Building the Kantorovich potential of five electrons on 12 sites of a kagome lattice

A finite lattice model has five electrons, at most one per site. Along two unit vectors at 60°, the sites are A (2,0), B (3,0), C (4,0), D (2,1), E (4,1), F (0,2), G (1,2), H (2,2), J (3,2), K (0,3), L (2,3), M (2,4):

    A B C
     D   E
  F G H J
   K   L
        M

The Coulomb pair energy 36/r is rounded to w = 36, 21, 18, 14, 12, 10, 10, 9 at squared distances r² = 1, 3, 4, 7, 9, 12, 13, 16. The mean occupations are ρ = A 0.25, B 0.3, C 0.25, D 0.65, E 0.5, F 0.25, G 0.3, H 0.55, J 0.3, K 0.65, L 0.65, M 0.35. A plan is a mixture of configurations (lists of occupied sites) with these means, and V is the least mean repulsion of any plan. No quantum state with these occupations has less.

The pair energies are
   B  C  D  E  F  G  H  J  K  L  M
A 36 18 36 14 18 21 18 14 14 12  9
B    36 36 21 14 18 21 18 12 14 10
C       21 36 10 14 18 21 10 14 10
D          18 21 36 36 21 18 18 12
E             10 14 21 36 10 18 14
F                36 18 12 36 14 10
G                   36 18 36 21 14
H                      36 21 36 18
J                         14 36 21
K                            18 14
L                               36

Given any potential u on the sites, call a configuration's repulsion minus its sum of u its net energy. If c is the lowest of the 792 net energies, averaging gives V ≥ c + Σ u_i ρ_i. Start from the Hartree potential Σ_{j≠i} w_ij ρ_j, rounded: u = A 91, B 98, C 89, D 104, E 83, F 90, G 121, H 119, J 114, K 78, L 96, M 78. The lowest is ACGJM, with c = 160 − 91 − 89 − 121 − 114 − 78 = −333, so V ≥ −333 + 482.35 = 149.35.

If every lowest configuration has at most k electrons in a set S, but ρ(S) > k, raising u on S by δ gains δ(ρ(S) − k), until a fuller configuration ties. Each step scans many sets for an S with a large gain. It lists the configurations that are lowest, then one that ties with them soonest and its present net energy.
1. S = DEHKL has ρ = 3 but gets none from ACGJM. AEGHM has 2 there, at 179 − 91 − 83 − 121 − 119 − 78 = −313, so δ = 20/2 = 10. Now u = (91, 98, 89, 114, 93, 90, 121, 129, 114, 88, 106, 78), c = −333, V ≥ 179.35.
2. S = DK has ρ = 1.3 but gets none from ACGJM, AEGHM. CDGJM has 1 there, at 188 − 89 − 114 − 121 − 114 − 78 = −328, so δ = 5. Now u = (91, 98, 89, 119, 93, 90, 121, 129, 114, 93, 106, 78), c = −333, V ≥ 185.85.
3. S = DGHKL has ρ = 2.8 but gets at most 2 from ACGJM, AEGHM, CDGJM. AEHKL has 3 there, at 182 − 91 − 93 − 129 − 93 − 106 = −330, so δ = 3. Now u = (91, 98, 89, 122, 93, 90, 124, 132, 114, 96, 109, 78), c = −339, V ≥ 188.25.
4. S = ABDF has ρ = 1.45 but gets 1 from AEGHM, AEHKL, CDGJM, CDHKM, CDJKL, DEHKM. CDFHM has 2 there, at 174 − 89 − 122 − 90 − 132 − 78 = −337, so δ = 2. Now u = (93, 100, 89, 124, 93, 92, 124, 132, 114, 96, 109, 78), c = −341, V ≥ 189.15.
5. S = ABDFGHJKLM has ρ = 4.25 but gets 4 from AEGHM, AEHKL, CDFHM, CDGJM, CDHKM, CDJKL, DEFHM, DEHKM. BDJKL has 5 there, at 205 − 100 − 124 − 114 − 96 − 109 = −338, so δ = 3. Now u = (96, 103, 89, 127, 93, 95, 127, 135, 117, 99, 112, 81), c = −353, V ≥ 189.9.
6. S = ADFGK has ρ = 2.1 but gets at most 2 from AEGHM, AEHKL, BDJKL, BFGJL, BFHJM, BGHJM, BGJKL, CDFHM, CDGJM, CDHKM, CDJKL, DEFHM, DEHKM. ADEKL has 3 there, at 176 − 96 − 127 − 93 − 99 − 112 = −351, so δ = 2. Now u = (98, 103, 89, 129, 93, 97, 129, 135, 117, 101, 112, 81), c = −357, V ≥ 190.1.
7. S = BCE has ρ = 1.05 but gets 1 from ADEKL, AEGHM, AEHKL, BDJKL, BFGJL, BGJKL, CDFHM, CDGJM, CDHKM, CDJKL, DEFHM, DEGKL, DEHKM. BEGKL has 2 there, at 182 − 103 − 93 − 129 − 101 − 112 = −356, so δ = 1. Now u = (98, 104, 90, 129, 94, 97, 129, 135, 117, 101, 112, 81), c = −358, V ≥ 190.15.

No set is short now, yet the lowest configurations still can't be mixed into ρ. Maximizing over all potentials at once, a linear program, gives u = (97, 104, 90, 129, 94, 96, 129, 136, 117, 100, 125, 93), c = −370 and V ≥ 190.2. Its lowest configurations do yield a plan, which attains that bound:
probability | configuration | repulsion | sum of u
0.2 | AEHKL | 14 + 18 + 14 + 12 + 21 + 10 + 18 + 21 + 36 + 18 = 182 | 552
0.2 | BDJKL | 36 + 18 + 12 + 14 + 21 + 18 + 18 + 14 + 36 + 18 = 205 | 575
0.1 | CDFHM | 21 + 10 + 18 + 10 + 21 + 36 + 12 + 18 + 10 + 18 = 174 | 544
0.1 | DEFHM | 18 + 21 + 36 + 12 + 10 + 21 + 14 + 18 + 10 + 18 = 178 | 548
0.1 | DEGKL | 18 + 36 + 18 + 18 + 14 + 10 + 18 + 36 + 21 + 18 = 207 | 577
0.05 | AEGHM | 14 + 21 + 18 + 9 + 14 + 21 + 14 + 36 + 14 + 18 = 179 | 549
0.05 | BEGKL | 21 + 18 + 12 + 14 + 14 + 10 + 18 + 36 + 21 + 18 = 182 | 552
0.05 | BGJKL | 18 + 18 + 12 + 14 + 18 + 36 + 21 + 14 + 36 + 18 = 205 | 575
0.05 | CDFHL | 21 + 10 + 18 + 14 + 21 + 36 + 18 + 18 + 14 + 36 = 206 | 576
0.05 | CDGJM | 21 + 14 + 21 + 10 + 36 + 21 + 12 + 18 + 14 + 21 = 188 | 558
0.05 | CDHKM | 21 + 18 + 10 + 10 + 36 + 18 + 12 + 21 + 18 + 14 = 178 | 548
Hence V = 0.2·182 + 0.2·205 + 0.1·174 + 0.1·178 + 0.1·207 + 0.05·179 + 0.05·182 + 0.05·205 + 0.05·206 + 0.05·188 + 0.05·178 = 190.2, which is 50.82 below the mean field, Σ_{i<j} w_ij ρ_i ρ_j = 241.02. Relative to that 50.82, the gap was 80% initially, 8.6% after step 2, 2.1% after step 4, 0.20% after step 6 and 0.098% after step 7.